Random springs in a harmonic two-sublattice bcc lattice: the zero-point energy

Atoms of mass 1 (A) and 1/4 (B) on the infinite two-sublattice bcc lattice (A sites at the corners of cubes and B sites at their centres) have one displacement x each. An A site (1/2 of all) has 8 neighbours, and a B site has 8 neighbours. A bond costs ½K(x_i − x_j)², with K = 1. Independently, with probability 1/5, each bond has its stiffness multiplied by 1/9.
Bound the quantum ground-state energy per atom, e, with ħ = 1.

Bounds and ranges, including those in percent, are rounded outwards (lower ends down, upper ends up). Gaps and other percentages come from the printed bounds.

Let ξ = 1 or 1/9 be the factor on a bond's stiffness, so that ξ_k = ⟨ξᵏ⟩ = 37/45, 65/81, 2917/3645, 5249/6561. With D the force-constant matrix in mass-weighted coordinates, e = ½ tr √D per atom. This is 2.08561 to 2.08567 if every ξ = 1, and 0.69520 to 0.69523 if every ξ = 1/9. It is jointly concave in the ξ's and, as a trace norm, jointly convex in their square roots. By Jensen's inequality, the uniform crystal with ξ = 37/45 gives e ≤ 1.8913, and that with ξ = 169/225 = ⟨√ξ⟩² gives e ≥ 1.8075. The latter is also the energy of two pure domains, up to rounding.

At most μ₀ = 1 mode per atom can have ω > 0. The moments μ_k = tr Dᵏ per atom are sums over closed walks on the springs. Staying on one has the weight K(1/m_i + 1/m_j), and stepping to another at the same atom ±K/m. Using one bond j times brings a factor ξ_j:
μ₁ = 20ξ₁ = 148/9
μ₂ = 100ξ₂ + 476ξ₁² = 814144/2025
μ₃ = 500ξ₃ + 7140ξ₁ξ₂ + 10920ξ₁³ ≈ 11181.19
μ₄ = 2500ξ₄ + 47600ξ₁ξ₃ + 30996ξ₂² + 317296ξ₁²ξ₂ + 217416ξ₁⁴ ≈ 324785.4

Now 2e sums ω over the modes, and μ_k sums ω²ᵏ. By Hölder's inequality, e ≤ ½√(μ₀μ₁) ≤ 2.0276 and e ≥ ½√(μ₁³/μ₂) ≥ 1.6628. Polynomials that are nonnegative for ω ≥ 0 and have no odd power beyond ω, summed over the modes, do better:
(ω − 3)²(ω − 5)²(ω² + 16ω + 79) = ω⁶ − 83ω⁴ + 3811ω² − 15360ω + 17775 ≥ 0, so 30720e ≤ 17775μ₀ + 3811μ₁ − 83μ₂ + μ₃, or e ≤ 1.8964.
ω(ω − 3)²(ω − 6)²(11ω³ + 198ω² + 1251ω + 2916) = 11ω⁸ − 1026ω⁶ + 33291ω⁴ − 539460ω² + 944784ω ≥ 0, so 1889568e ≥ 539460μ₁ − 33291μ₂ + 1026μ₃ − 11μ₄, or e ≥ 1.7918.

Such polynomials with n double roots need the moments up to μ_2n, and the best roots are Gauss nodes. The moments are exact, from an expansion in the fluctuations of ξ with the listed number of terms.
n | μ_2n/μ_(2n−1) | terms | e ≥ | e ≤ | gap/upper bound | seconds from n − 1 to n
2 | 29.0 | 942 | 1.831 | 1.890 | 3.1% | 0.004
3 | 30.2 | 16254 | 1.8698 | 1.8829 | 0.70% | 0.03
4 | 31.0 | 272270 | 1.8743 | 1.8810 | 0.36% | 1
In all, 1.8743 ≤ e ≤ 1.8810.

The random mixture lies 3.6% to 4.1% above two pure domains. At other probabilities, with n = 3:
probability | μ₁ | μ₂ | e ≥ | e ≤ | excess over domains
0.1 | 164/9 | 485.26 | 1.9774 | 1.9881 | 1.5% to 2.2%
0.25 | 140/9 | 9808/27 | 1.8134 | 1.8281 | 4.3% to 5.2%
0.5 | 100/9 | 16000/81 | 1.5010 | 1.5274 | 7.9% to 9.9%
0.75 | 20/3 | 2128/27 | 1.123 | 1.164 | 7.6% to 11.7%
0.9 | 4 | 6784/225 | 0.859 | 0.901 | 2.9% to 8.1%